Bounds on the spin states of a linear bridge between formally t₂g³ and t₂g⁵ ions

The cluster has eight orbitals and 12 electrons, with model parameters in eV:
- ion A: orbitals xz, yz and xy at ε = −15, with xz and yz raised by 0.5; U = 8, J = 1
- ligand L: orbitals x and y at ε = −6; U = 3, J = 0.6
- ion B: orbitals xz, yz and xy at ε = −24; U = 8, J = 1
Each atom has Σ εᵢnᵢ + U Σ nᵢ↑nᵢ↓, plus Kanamori's (U − 5J/2)nᵢnⱼ − 2J Sᵢ·Sⱼ + J(c†ᵢ↑c†ᵢ↓cⱼ↓cⱼ↑ + h.c.) for each pair of its orbitals. The hopping −t Σσ (c†ᵢσ cⱼσ + h.c.) has t = 0.4 for A(xz)–L(x), A(yz)–L(y), B(xz)–L(x) and B(yz)–L(y).

E(S) is this finite model's lowest energy with total spin S, measured from −101 eV, the rounded minimum without hopping. Which spin is lowest, and how much of the Hilbert space does a proof need?

Bounds are rounded outwards (lower ones down, upper ones up, after a tiny safety margin that can shift even round values). Unless stated otherwise, differences and percentages come from the printed numbers, and those marked ≤ are rounded up.

Write n(s) for an atom with n electrons and spin s. The atomic multiplets used below are
- A: 2(1) at −24.5; 3(3/2) at −29; 3(1/2) at −26 and −24; 4(1) at −23.5; 5(1/2) at −13
- L: 2(1) at −10.8; 2(0) at −9.6 and −8.4; 3(1/2) at −12; 4(0) at −12
- B: 4(1) at −61; 4(0) at −59 and −56; 5(1/2) at −60; 6(0) at −54

Sort the states of spin S into classes by the multiplet on each atom. If a state's parts have lengths xₖ, then ⟨H⟩ ≥ Σ fₖxₖ² − 2Σ τₖₗxₖxₗ, where fₖ is class k's atomic energy and τₖₗ, for l < k, is the norm of the hopping between two classes. So this comparison matrix's lowest eigenvalue bounds E(S) from below. H also conserves the parity of the electron count in each of {A(xz), L(x), B(xz)}, {A(yz), L(y), B(yz)}, A(xy) and B(xy), so each parity sector can have its own matrix, and E(S) is at least the least of their bounds. Numerically a lowest state lies in (even, odd, odd, even) for S = 1 and 2. There the matrix has 26 classes for S = 1 and seven classes for S = 2, of which the table lists the main ones.

class | A L B | f | τ to earlier rows, S = 1 | τ to earlier rows, S = 2 | x² at the bound, S = 1 | true weight
1 | 3(3/2) 4(0) 5(1/2) | 0 | – | – | 0.983 | 0.985
2 | 3(1/2) 4(0) 5(1/2) | 3 | – | no such state | 0.0003 | <10⁻⁵
3 | 4(1) 4(0) 4(1) | 4.5 | – | – | 0.0002 | 0.00001
4 | 3(1/2) 4(0) 5(1/2) | 5 | – | no such state | 0.0001 | <10⁻⁵
5 | 4(1) 3(1/2) 5(1/2) | 5.5 | 0.566 to 1, 0.490 to 2, 0.566 to 3, 0.490 to 4 | 0.566 to 1, 0.566 to 3 | 0.012 | 0.011
6 | 3(3/2) 3(1/2) 6(0) | 6 | 0.400 to 1 | 0.400 to 1 | 0.004 | 0.004
7 | 4(1) 4(0) 4(0) | 6.5 | 0.566 to 5 | no such state | 0.00009 | 0.00003
8 | 4(1) 4(0) 4(0) | 9.5 | 0.462 to 5 | no such state | 0.00003 | <10⁻⁵
9 | 2(1) 4(0) 6(0) | 10.5 | 0.462 to 6 | no such state | <10⁻⁵ | <10⁻⁵
10 | 4(1) 2(1) 6(0) | 12.7 | 0.566 to 5, 0.231 to 6 | 0.566 to 5, 0.400 to 6 | 0.00004 | <10⁻⁵
11 | 4(1) 2(0) 6(0) | 13.9 | 0.566 to 5, 0.462 to 6 | no such state | 0.00004 | 0.00002
12 | 4(1) 2(0) 6(0) | 15.1 | 0.566 to 5, 0.327 to 6 | no such state | 0.00003 | <10⁻⁵
13 | 5(1/2) 2(1) 5(1/2) | 17.2 | 0.566 to 5 | 0.566 to 5 | 0.00001 | 0.00001
14 | 5(1/2) 2(0) 5(1/2) | 18.4 | 0.490 to 5 | no such state | <10⁻⁵ | <10⁻⁵
the rest | … | … | … | … | 0.00002 | <0.0001

With their entries unrounded, the whole matrices' lowest eigenvalues are at least −0.08857 and −0.08508. Next, keep all states below a cut in f. Alone they give an upper bound. Keeping their coupling to the rest, whose own block is replaced by floors from its comparison matrix, gives a lower bound. For S = 1 the cuts keep 3, 9, 72, 150 and 218 of 378 states. The last row is a verified diagonalization, and the others took 0.9 s in all.

method | E(1) | E(2)
classes by charge alone | ≥ −0.12361 | ≥ −0.09103
classes by multiplet | ≥ −0.08858 | ≥ −0.08508
classes by multiplet and parity | ≥ −0.08857 | ≥ −0.08508
cut at 1 eV | [−0.08857, 0.00001] | [−0.08508, 0.00001]
cut at 3 eV | [−0.08857, 0.00001] | [−0.08508, 0.00001]
cut at 6 eV | [−0.08623, −0.05769] | [−0.08425, −0.05794]
cut at 10 eV | [−0.08500, −0.08390] | [−0.08422, −0.08378]
cut at 16 eV | [−0.08469, −0.08449] | [−0.08422, −0.08402]
all states | [−0.084685, −0.084684] | [−0.084218, −0.084217]

For S = 1 the multiplet bound in the sector shown misses the last row's upper end by 0.003886 eV, or 4.6% of |E(1)|, which measures the gain from hopping. Making the true state's couplings between classes all negative accounts for <0.1% of the unrounded slack; that part is interference around loops of classes. The ground state is a triplet, as the same diagonalization puts the spins not shown at or above 2.714 eV, and the quintet is 0.466 to 0.468 meV higher. Given its upper bound, the rows down to the cut at 6 eV already exclude the other spin shown.

With every hopping scaled, the bound by multiplet and parity and a numerical eigenvector give these brackets.

factor | E(1) | E(2) | width/|E(1)|
0.25 | [−0.00532, −0.00530] | [−0.00531, −0.00530] | ≤0.38%
0.5 | [−0.02144, −0.02120] | [−0.02123, −0.02117] | 1.1%
1.5 | [−0.211, −0.190] | [−0.1920, −0.1878] | 11%
2 | [−0.407, −0.336] | [−0.343, −0.329] | 21%